The third gap of the optical superlattice −1.5 cos 4x − 4 cos 6x

An atom on the infinite line has H = −d²/dx² + V with V = −1.5 cos 4x − 4 cos 6x, of period π, in recoil units. Bound the gap between bands 3 and 4.

Bounds are rounded outwards (lower ones down, upper ones up). Percentages, and bounds on the gap for this V, come from the printed numbers.

V is even, so by Floquet theory gap n lies between the levels aₙ and bₙ that grow out of cos nx and sin nx. Here they are a₃ and b₃, of antiperiod π. Adding the amplitudes gives V ≥ v = −5.5.

a₃ is the second level among cos x, cos 3x, cos 5x, …, where
V cos x = −0.75 cos 3x − 2.75 cos 5x − 2 cos 7x
V cos 3x = −0.75 cos x − 2 cos 3x − 0.75 cos 7x − 2 cos 9x
V cos 5x = −2.75 cos x − 0.75 cos 9x − 2 cos 11x
Twice the mean of f(H − E)g, for f and g up to cos 5x, is the matrix

  [1 − E, −0.75, −2.75]
  [−0.75, 7 − E, 0]
  [−2.75, 0, 25 − E]

At E = 7.09 its pivots in Gaussian elimination (exact in sign) are −6.09, 0.00236 and −29.4. As two are negative, min–max gives a₃ < 7.09. On the omitted waves H − E ≥ q² + v − E, where q ≥ 7 is the wave number. So the Schur complement is at least the matrix minus Σ uuᵀ/(q² + v − E), with u each wave's column of couplings. For the lower bound take E = 7.02:

omitted | u | denominator
cos 7x | (−2, −0.75, 0) | 49 − 5.5 − 7.02 = 36.48
cos 9x | (0, −2, −0.75) | 81 − 5.5 − 7.02 = 68.48
cos 11x | (0, 0, −2) | 121 − 5.5 − 7.02 = 108.48

The entries that change are
(1, 1): −6.02 − 4/36.48 ≈ −6.1296491
(1, 2): −0.75 − 1.5/36.48 ≈ −0.7911184
(2, 2): −0.02 − 0.5625/36.48 − 4/68.48 ≈ −0.0938306
(2, 3): 0 − 1.5/68.48 ≈ −0.0219042
(3, 3): 17.98 − 0.5625/68.48 − 4/108.48 ≈ 17.9349128

The pivots become −6.13, 0.00827 and 5.77. As only one is negative, a₃ ≥ 7.02.

b₃ is the second level among sin x, sin 3x, sin 5x, …, where
V sin x = 0.75 sin 3x + 1.25 sin 5x − 2 sin 7x
V sin 3x = 0.75 sin x + 2 sin 3x − 0.75 sin 7x − 2 sin 9x
V sin 5x = 1.25 sin x − 0.75 sin 9x − 2 sin 11x
Up to sin 5x the matrix is

  [1 − E, 0.75, 1.25]
  [0.75, 11 − E, 0]
  [1.25, 0, 25 − E]

At E = 11.06 its pivots are −10.1, −0.00409 and 16.2. As two are negative, b₃ < 11.06. For the lower bound take E = 10.96:

omitted | u | denominator
sin 7x | (−2, −0.75, 0) | 49 − 5.5 − 10.96 = 32.54
sin 9x | (0, −2, −0.75) | 81 − 5.5 − 10.96 = 64.54
sin 11x | (0, 0, −2) | 121 − 5.5 − 10.96 = 104.54

The entries that change are
(1, 1): −9.96 − 4/32.54 ≈ −10.08293
(1, 2): 0.75 − 1.5/32.54 ≈ 0.70390
(2, 2): 0.04 − 0.5625/32.54 − 4/64.54 ≈ −0.03926
(2, 3): 0 − 1.5/64.54 ≈ −0.02324
(3, 3): 14.04 − 0.5625/64.54 − 4/104.54 ≈ 13.99302

The pivots become −10.1, 0.00988 and 13.7. As only one is negative, b₃ ≥ 10.96.

So 3.87 ≤ b₃ − a₃ ≤ 4.04. With other numbers of waves in each sector:

waves | a₃ | b₃ | uncertainty/gap | time
2 | [7.019, 7.093] | [10.968, 11.056] | 4.1% | 3 ms
3 | [7.022, 7.087] | [10.969, 11.056] | 3.8% | 3 ms
4 | [7.023, 7.081] | [10.973, 11.035] | 3.0% | 2 ms
5 | [7.027561, 7.027594] | [10.977793, 10.977840] | 0.0020% | 3 ms
6 | [7.027562, 7.027589] | [10.977793, 10.977840] | 0.0019% | 3 ms
7 | [7.027562, 7.027577] | [10.977794, 10.977810] | 0.00078% | 3 ms

The gap therefore lies in [3.950217, 3.950248].

Perturbatively, a₃ − b₃ is about twice the amplitude for scattering from wave number −3 to 3. Keeping only forward steps:
−3 → 3: −2
Twice that is about −4.00, which is 1.01 times the true value.

Changing one amplitude:

amplitude of cos 6x | a₃ − b₃
4 | [3.95, 3.96]
0 | 0, as the period shortens
−2 | [−1.98, −1.97]
−4 | [−3.96, −3.95]
−8 | [−7.89, −7.88]
−12 | [−11.8, −11.7]